Free energy of the Ising ferromagnet in a field on the edge-decorated cubic lattice

The infinite edge-decorated cubic lattice has sites A, B, C and D in each cell (x,y,z). The bonds are A–C, A–C(0,0,−1), B–C, B–C(−1,0,0), C–D, C–D(0,−1,0) and their translates, where a bare letter means cell 0. Each site has a spin + or −, and δᵢⱼ is 1 for equal spins and 0 otherwise, while uᵢ is 1 for + and 0 for −. The Boltzmann weight has a factor 2^δᵢⱼ for each bond and (4/3)^uᵢ for each site. Up to a shift of the energy's zero, that is H = −ΣJσᵢσⱼ − hΣσᵢ with βJ = 0.347 and βh = 0.144. Z sums these weights on a box of N sites with free boundaries. Bound p = lim (ln Z)/N, which is −βf per site.

Bounds are rounded outwards (lower ones down, upper ones up), and the gaps between them come from the printed numbers.

Give the states +, − independent probabilities (14/17, 3/17) on A, B and D; (19/20, 1/20) on C. By Gibbs–Bogoliubov, p is at least any state's entropy plus its mean log weight, here 0.3991 + 1.1868 ln 2 + 0.8551 ln(4/3), so p ≥ 1.4677.

Order the sites by z, then y, then x, then letter, and write the weight as a product of one factor W per site, which depends on that site and on a few earlier ones, its shield. Summing over the last site turns its W into a number R(shield), and so on backwards, so each site multiplies Z by between min R and max R. Moving a positive factor from some sites in one W to their translates in another leaves p unchanged, and can make R more even. Each site is numbered 0, and its shield 1, 2, … is the first k of its list, but always includes those before the semicolon, with which it interacts.
A: C(0,0,−1); D(0,−1,0), C(−1,0,0), D(1,−1,0), C(0,1,−1), C(1,0,−1), D(−1,0,0), D(2,−1,0), C(1,1,−1), C(0,−1,0)
B: C(−1,0,0); A, D(0,−1,0), D(1,−1,0), C(0,1,−1), C(1,0,−1), D(−1,0,0), D(2,−1,0), C(1,1,−1), C(0,−1,0)
C: B, A, D(0,−1,0); D(1,−1,0), C(0,1,−1), C(1,0,−1), D(−1,0,0), D(2,−1,0), C(1,1,−1), C(−1,0,0)
D: C; C(0,1,−1), D(−1,0,0), C(0,2,−1), C(1,1,−1), C(−1,1,−1), D(1,−1,0), D(−2,0,0), C(1,2,−1), C(−1,2,−1)

With nothing moved, only the sites that interact with site 0 matter.
A: W = 2^δ₀₁ · (4/3)^u₀, so R(+) = 8/3 + 1 = 11/3, R(−) = 4/3 + 2 = 10/3.
B: W = 2^δ₀₁ · (4/3)^u₀, so R(+) = 8/3 + 1 = 11/3, R(−) = 4/3 + 2 = 10/3.
C: W = 2^(δ₀₁ + δ₀₂ + δ₀₃) · (4/3)^u₀, so R(+++) = 32/3 + 1 = 35/3, R(++−) = R(+−+) = R(−++) = 16/3 + 2 = 22/3, R(+−−) = R(−+−) = R(−−+) = 8/3 + 4 = 20/3, R(−−−) = 4/3 + 8 = 28/3.
D: W = 2^δ₀₁ · (4/3)^u₀, so R(+) = 8/3 + 1 = 11/3, R(−) = 4/3 + 2 = 10/3.
Hence 10/3 × 10/3 × 20/3 × 10/3 ≤ e^(4p) ≤ 11/3 × 11/3 × 35/3 × 11/3, and 1.377 ≤ p ≤ 1.589.

At k = 1, move factors from 1 of A to 0 of C; 1 of B to 0 of C; 2 of C to 0 of A; 1 of C to 0 of B; 3 of C to 0 of D and 1 of D to 0 of C.
A: W = 2^δ₀₁ · (4/3)^u₀ · (6/7)^u₁ · (6/5)^u₀, and R = 96/35 + 6/7 = 18/5 always.
B: W = 2^δ₀₁ · (4/3)^u₀ · (6/7)^u₁ · (6/5)^u₀, and R = 96/35 + 6/7 = 18/5 always.
C: W = 2^(δ₀₁ + δ₀₂ + δ₀₃) · (4/3)^u₀ · (7/6)^(3u₀) · (5/6)^(u₁ + u₂ + u₃), so R(+++) = 9.80 + 0.58 = 10.38, R(++−) = R(+−+) = R(−++) = 5.881 + 1.389 = 7.270, R(+−−) = R(−+−) = R(−−+) = 3.529 + 3.333 = 6.862, R(−−−) = 2.12 + 8.00 = 10.12.
D: W = 2^δ₀₁ · (4/3)^u₀ · (6/5)^u₀ · (6/7)^u₁, and R = 96/35 + 6/7 = 18/5 always.
Hence, rounding outwards, 18/5 × 18/5 × 6.862 × 18/5 ≤ e^(4p) ≤ 18/5 × 18/5 × 10.39 × 18/5, and 1.442 ≤ p ≤ 1.546.

Next, arbitrary moved factors are optimized for each side separately, the lower one by a local search. The upper bound is then the Markov entropy decomposition, which replaces the entropy per site by that of a site given its shield. Gaps are relative to Δ = p − 1.3568, the gain over uniformly random states, which is 0.135 at the midpoint of the best bounds.
k | shield states | p ≥ | p ≤ | gap/Δ | time
1 | 14 | 1.480 | 1.544 | 47% | 0.1 s
2 | 20 | 1.485 | 1.511 | 19% | 0.1 s
3 | 32 | 1.4899 | 1.4967 | 5.0% | 0.1 s
4 | 64 | 1.4906 | 1.4943 | 2.7% | 0.1 s
6 | 256 | 1.49102 | 1.49195 | 0.69% | 0.2 s
8 | 1,024 | 1.49113 | 1.49163 | 0.37% | 2 s
10 | 4,096 | 1.49116 | 1.49150 | 0.25% | 31 s

The Bethe approximation, 1.49123, is not excluded by the bounds. At k = 6, the upper bound is 1.589 with nothing moved, 1.5436 with one-site factors, 1.49461 with pairs, 1.49205 with triples, 1.49196 with four-site factors and 1.49195 with all.

The local distribution that attains the k = 10 upper bound has, uncertified, ⟨δᵢⱼ⟩ = 0.752 and ⟨uᵢ⟩ = 0.771, against 0.791 and 0.855 in the product state. With the weight (4/3)^(uᵢ) changed to w^(uᵢ), w = 80/63 gives p ≤ 1.45455 and w = 7/5 gives p ≤ 1.52972. As p is convex in ln w, with slope ⟨uᵢ⟩, chords to p ≥ 1.49116 prove 0.750 ≤ ⟨uᵢ⟩ ≤ 0.791, averaged over sites.